Weighted Anderson clusters for the spin-(½, ½, 1, ½, ½) Heisenberg kagome strip

Each cell n ∈ ℤ has spins aₙ, bₙ, cₙ, dₙ and fₙ of lengths ½, ½, 1, ½ and ½ (ħ = 1), and

H = Σₙ [aₙ·cₙ + bₙ·cₙ + cₙ·dₙ + cₙ·fₙ + aₙ·dₙ + bₙ·fₙ + 0.75 (dₙ·aₙ₊₁ + fₙ·bₙ₊₁)].

Bound the ground-state energy per cell, e, by sharing each coupling among its copies in a finite cluster, equally and then optimally.

Gaps come from the printed, rounded bounds.

If the translates of K add up to H, then e is at least K's lowest level. All bounds are verified and rounded outwards. On the consecutive sites a₁, b₁, c₁, d₁, f₁, a₂, b₂ (written a₁…b₂), equal shares give

K = a₁·c₁ + b₁·c₁ + c₁·d₁ + c₁·f₁ + a₁·d₁ + b₁·f₁ + (3/4) (d₁·a₂ + f₁·b₂).

The sectors of K begin at −3.384 for total spin 0 (9 multiplets), −3.059 for 1 (19), −2.286 for 2 (15), −0.219 for 3 (6) and 2.875 for 4 (1). So e ≥ −3.384.

On a₁…c₂, equal shares give

K = (1/2) (a₁·c₁ + a₂·c₂ + b₁·c₁ + b₂·c₂) + c₁·d₁ + c₁·f₁ + a₁·d₁ + b₁·f₁ + (3/4) (d₁·a₂ + f₁·b₂).

The lowest sectors of K begin at −3.356 for total spin 0 (19 multiplets), −3.246 for 1 (43), −2.781 for 2 (40) and −1.892 for 3 (22). So e ≥ −3.356.

The lowest multiplet has ⟨a₁·c₁⟩ = −0.12 and ⟨a₂·c₂⟩ = −0.94; ⟨b₁·c₁⟩ = −0.12 and ⟨b₂·c₂⟩ = −0.94. To first order, moving part of a positive coupling to a copy with a higher mean raises the level. Optimizing and rounding gives

K = 0.75 a₁·c₁ + 0.25 a₂·c₂ + 0.75 b₁·c₁ + 0.25 b₂·c₂ + c₁·d₁ + c₁·f₁ + a₁·d₁ + b₁·f₁ + 0.75 d₁·a₂ + 0.75 f₁·b₂.

The lowest sectors of K begin at −3.118 for total spin 0, −3.1364 for 1, −2.674 for 2 and −1.939 for 3. So e ≥ −3.137. This cluster's −3.132 in the table below uses the shares before rounding.

Matrix-product states of bond dimension χ give e ≤ −2.683 (χ = 2), −3.010 (χ = 4), −3.054 (χ = 8), −3.063 (χ = 16) and −3.064 (χ = 32 to 48). For 12 of the 24 clusters tried, picked by their results, the table has the lower bound with equal shares, that level's total spin, and the bound with optimized shares. A gap is the distance to −3.064 as a fraction of |e| ≈ 3.064.

cluster | spins | states | equal shares | total spin | gap | optimized | gap | time
a₁…b₂ | 7 | 192 | −3.384 | 0 | 10% | −3.384 | 10% | 0.01 s
d₁…a₃ | 8 | 384 | −3.235 | ½ | 5.6% | −3.235 | 5.6% | 0.01 s
f₁…b₃ | 8 | 384 | −3.235 | ½ | 5.6% | −3.235 | 5.6% | 0.02 s
a₁…c₂ | 8 | 576 | −3.356 | 0 | 9.5% | −3.132 | 2.2% | 0.04 s
b₁…d₂ | 8 | 576 | −3.330 | 0 | 8.7% | −3.330 | 8.7% | 0.03 s
c₁…f₂ | 8 | 576 | −3.356 | 0 | 9.5% | −3.132 | 2.2% | 0.04 s
d₁…b₃ | 9 | 768 | −3.120 | 1 | 1.8% | −3.120 | 1.8% | 0.02 s
c₁…b₃ | 10 | 2304 | −3.681 | 0 | 20% | −3.120 | 1.8% | 0.2 s
b₁…b₃ | 11 | 4608 | −3.392 | ½ | 11% | −3.111 | 1.5% | 0.3 s
a₁…b₃ | 12 | 9216 | −3.132 | 1 | 2.2% | −3.091 | 0.88% | 0.4 s
d₁…a₄ | 13 | 18432 | −3.155 | ½ | 3.0% | −3.091 | 0.88% | 1 s
f₁…b₄ | 13 | 18432 | −3.155 | ½ | 3.0% | −3.091 | 0.88% | 1 s

So −3.091 ≤ e ≤ −3.064. The lower bound comes from the row f₁…b₄, whose shares are listed below. The cluster b₁…d₂, which cuts a₁·c₁, a₁·d₁, f₀·b₁ on the left and c₂·f₂, b₂·f₂, d₂·a₃ on the right, leaves an optimized gap of 0.266, which is 3.9 times the 0.068 of a₁…c₂, which cuts d₀·a₁, f₀·b₁ on the left and c₂·d₂, c₂·f₂, a₂·d₂, b₂·f₂ on the right. On c₁…b₃ optimizing gains 0.561. With the rest kept equal, reweighting cₙ·dₙ and cₙ·fₙ alone recovers over 99.9% of the unrounded gain; dₙ·aₙ₊₁ and fₙ·bₙ₊₁ alone, 59% (separate gains need not add up).

On f₁…b₄, the rounded shares below, listed from left to right, prove e ≥ −3.091. At the optimum, some state of the lowest level gives all copies of a term one mean. The means are uncertified.

term | copies' means at equal shares | new shares | common mean at the optimum | trial state
aₙ·cₙ | −0.87, −0.66 | 0.23, 0.77 | −0.682 | −0.670
bₙ·cₙ | −0.49, −0.77 | 0.23, 0.77 | −0.680 | −0.670
cₙ·dₙ | −0.62, −0.50 | 0.36, 0.64 | −0.663 | −0.670
cₙ·fₙ | −0.73, −0.69 | 0.36, 0.64 | −0.663 | −0.670
aₙ·dₙ | 0.18, 0.07 | 0.32, 0.68 | 0.134 | 0.129
bₙ·fₙ | 0.09, 0.16 | 0.32, 0.68 | 0.133 | 0.129
dₙ·aₙ₊₁ | −0.44, −0.61 | 0.54, 0.21 | −0.446 | −0.429
fₙ·bₙ₊₁ | −0.62, −0.33, −0.45 | 0.01, 0.53, 0.21 | −0.446 | −0.429

With coupling J on dₙ·aₙ₊₁ and fₙ·bₙ₊₁, the cluster a₁…c₂ has these rounded best shares. The upper bounds use χ ≤ 16.

J | equal-share bound | shares of aₙ·cₙ | bₙ·cₙ | e ≥ | e ≤
0.375 | −3.242 | 0.8, 0.2 | 0.8, 0.2 | −2.821 | −2.760
1.125 | −3.556 | 0.65, 0.35 | 0.65, 0.35 | −3.501 | −3.402
1.5 | −3.910 | 0.56, 0.44 | 0.56, 0.44 | −3.891 | −3.774
2.25 | −4.763 | 0.45, 0.55 | 0.45, 0.55 | −4.744 | −4.599